Classical Heisenberg spins on the fcc lattice, with J₁, J₂, J₄ and J₅

The infinite fcc lattice consists of the integer points (x, y, z) with x + y + z even, with metric R² = x² + y² + z². Each site has a classical unit vector S in three dimensions, and H = Σ J Sᵢ·Sⱼ, counting each pair once, with couplings labelled by symmetry class.

class | R² | example | pairs per site
1 | 2 | (0,0,0) to (1,1,0) | 6
2 | 4 | (0,0,0) to (2,0,0) | 3
4 | 8 | (0,0,0) to (2,2,0) | 6
5 | 10 | (0,0,0) to (3,1,0) | 12

Bound the ground-state energy per site, E₀, for (J₁, J₂, J₄, J₅) = (5, −3, 1, 1), (−3, 1, 1, 1), (−8, −2, 7, −3) and (−10, 2, 1, 1).

Lower bounds given as decimals are rounded down. Gaps come from the printed bounds.

The Luttinger–Tisza method relaxes |S| = 1 on every site to ⟨|S|²⟩ = 1 on average. The energy is then a quadratic form in Fourier modes, so E₀ ≥ min λ(k), where λ is Λ = ½ Σ J e^(ik·r), summed over the separations r. Here k·r = ux + vy + wz.
Λ = 2J₁(cos u cos v + cos u cos w + cos v cos w) + J₂(cos 2u + cos 2v + cos 2w) + 2J₄(cos 2u cos 2v + cos 2u cos 2w + cos 2v cos 2w) + 2J₅(cos 3u cos v + cos 3u cos w + cos u cos 3v + cos u cos 3w + cos 3v cos w + cos v cos 3w)

Symmetric points of the zone give:
k₁ = (0°, 0°, 0°): 6J₁ + 3J₂ + 6J₄ + 12J₅
k₂ = (180°, 0°, 0°): 3J₂ + 6J₄ − 2J₁ − 4J₅
k₃ = (180°, 90°, 0°): J₂ − 2J₁ − 2J₄ − 4J₅
k₄ = (90°, 90°, 90°): 6J₄ − 3J₂

For (5, −3, 1, 1), in terms of each class's mean C = ⟨Sᵢ·Sⱼ⟩, the energy per site is E = 30C₁ − 9C₂ + 6C₄ + 12C₅ ≥ −57. A squared sum of the spins a, b, c, … of a cluster is never negative, and averaging it over the cluster's symmetry images constrains these means. Brackets give the classes of its pairs. Elaborate squares can do better than simple ones, but are listed only where they match the best bound from λ.
On the square a (0,0,0), b (2,0,0), c (0,2,0), d (2,2,0) [ab, ac, bd, cd in class 2; ad, bc in 4], ⟨|b + c − a − d|²⟩ = 4 − 8C₂ + 4C₄, so L₁ = 1 − 2C₂ + C₄ ≥ 0.
On the tetrahedron a (0,0,0), b (3,1,0), c (3,0,1), d (0,1,1) [ad, bc in 1; ab, ac, bd, cd in 5], ⟨|a + b + c + d|²⟩ = 4 + 4C₁ + 8C₅, so L₂ = 1 + C₁ + 2C₅ ≥ 0.
On a (−1,−1,0), b (2,0,0), c (1,1,0), d (0,2,0) [bc, cd in 1; ac, bd in 4; ab, ad in 5], ⟨|a + b + c + d|²⟩ = 4 + 4C₁ + 4C₄ + 4C₅, so L₃ = 1 + C₁ + C₄ + C₅ ≥ 0.
On the regular tetrahedron a (0,0,0), b (1,1,0), c (1,0,1), d (0,1,1) [all pairs in class 1], ⟨|a + b + c + d|²⟩ = 4 + 12C₁, so L₄ = 1 + 3C₁ ≥ 0. So E + 19 = (9/2)L₁ + (21/4)L₂ + (3/2)L₃ + (31/4)L₄ ≥ 0.
In floating point, λ = 39, −17, −19, 15 at the symmetric points. The least found is −19, at k₃.
Coplanar spins at azimuth k·r on the site at r, with k = (180°, 90°, 0°), all at polar angle 90° (as whenever none is given), have C = (−1/3, 1/3, −1/3, −1/3) and E = −19. So E₀ = −19. Relative to the size of the upper bound, the gaps were 200% (bonds) and 0 (squares). The lower bound used only ⟨|S|²⟩ = 1, so it holds for every mode. The uniform mode has eigenvalue 39, so at magnetization M, E ≥ −19 + 58M², and a field h ≥ 116, which adds −hM, saturates the spins.

For (−3, 1, 1, 1), E = −18C₁ + 3C₂ + 6C₄ + 12C₅ ≥ −39.
On a (0,0,0), b (1,1,0), c (3,1,0), d (0,2,0) [ab, bd in 1; ad, bc in 2; ac, cd in 5], ⟨|a − b + c + d|²⟩ = 4 − 4C₁ + 4C₅, so L₅ = 1 − C₁ + C₅ ≥ 0.
On the centred square a (0,0,0), b (2,0,0), c (1,1,0), d (0,2,0), e (2,2,0) [ac, bc, cd, ce in 1; ab, ad, be, de in 2; ae, bd in 4], ⟨|a + b − 2c + d + e|²⟩ = 8 − 16C₁ + 8C₂ + 4C₄, so L₆ = 2 − 4C₁ + 2C₂ + C₄ ≥ 0.
On the regular tetrahedron a (0,0,0), b (2,2,0), c (2,0,2), d (0,2,2) [all pairs in class 4], ⟨|a + b + c + d|²⟩ = 4 + 12C₄, so L₇ = 1 + 3C₄ ≥ 0. So E + 33/2 = 12L₅ + (3/2)L₆ + (3/2)L₇ ≥ 0.
Here λ = 3, 11, 1, 3 at the symmetric points. The least found is −15, at k = (45°, 45°, 45°). A grid of N steps along each reciprocal period misses at most B(2π/N)²/8, where B sums bounds on Λ's second derivatives in those phases. With B = 162, the grids N = 8, 64, 8192 (refined only where needed, in interval arithmetic) each have the least λ = −15, and so prove E₀ ≥ −27.5, −15.20, −15.0001, in 0.3 s.
Coplanar spins with k = (45°, 45°, 45°) have C = (1/2, 0, 0, −1/2) and E = −15. So −15.0001 ≤ E₀ ≤ −15. The gaps were 160% (bonds), 10% (squares) and 0.00067% (Luttinger–Tisza, all from the grid and rounding).

For (−8, −2, 7, −3), E = −48C₁ − 6C₂ + 42C₄ − 36C₅ ≥ −132.
On (0,0,0), (1,1,0), (2,2,0) [ab, bc in 1; ac in 4], ⟨|2b − a − c|²⟩ = 6 − 8C₁ + 2C₄, so L₈ = 3 − 4C₁ + C₄ ≥ 0.
On the sites of L₃, ⟨|a − b + c − d|²⟩ = 4 − 4C₁ + 4C₄ − 4C₅, so L₉ = 1 − C₁ + C₄ − C₅ ≥ 0. So E + 48 = 3L₁ + 3L₈ + 36L₉ ≥ 0.
Here λ = −48, 64, 12, 48 at the symmetric points. The least found is −48, at k₁.
Collinear spins with k = (0°, 0°, 0°) have C = (1, 1, 1, 1) and E = −48. So E₀ = −48. The gaps were 175% (bonds) and 0 (squares).

For (−10, 2, 1, 1), E = −60C₁ + 6C₂ + 6C₄ + 12C₅ ≥ −84.
On the sites of L₅, L₁₀ = ⟨|a − 2b + c + d|²⟩ = 7 − 8C₁ − 2C₂ + 4C₅ ≥ 0.
On the sites of L₆, L₁₁ = ⟨|a + b − 3c + d + e|²⟩ = 13 − 24C₁ + 8C₂ + 4C₄ ≥ 0. So E + 81/2 = 3L₁₀ + (3/2)L₁₁ ≥ 0.
Here λ = −36, 28, 16, 0 at the symmetric points. A numerical search suggests the line k = (q, q, q). Along it, with t = cos 2q, λ = 18t² − 18t − 36, which is least at t = 1/2, where it is −81/2. The least found is −81/2, at k = (30°, 30°, 30°).
Coplanar spins with k = (30°, 30°, 30°) have C = (3/4, 1/2, 1/4, 0) and E = −81/2. So E₀ = −81/2. The gaps were 107% (bonds) and 0 (squares).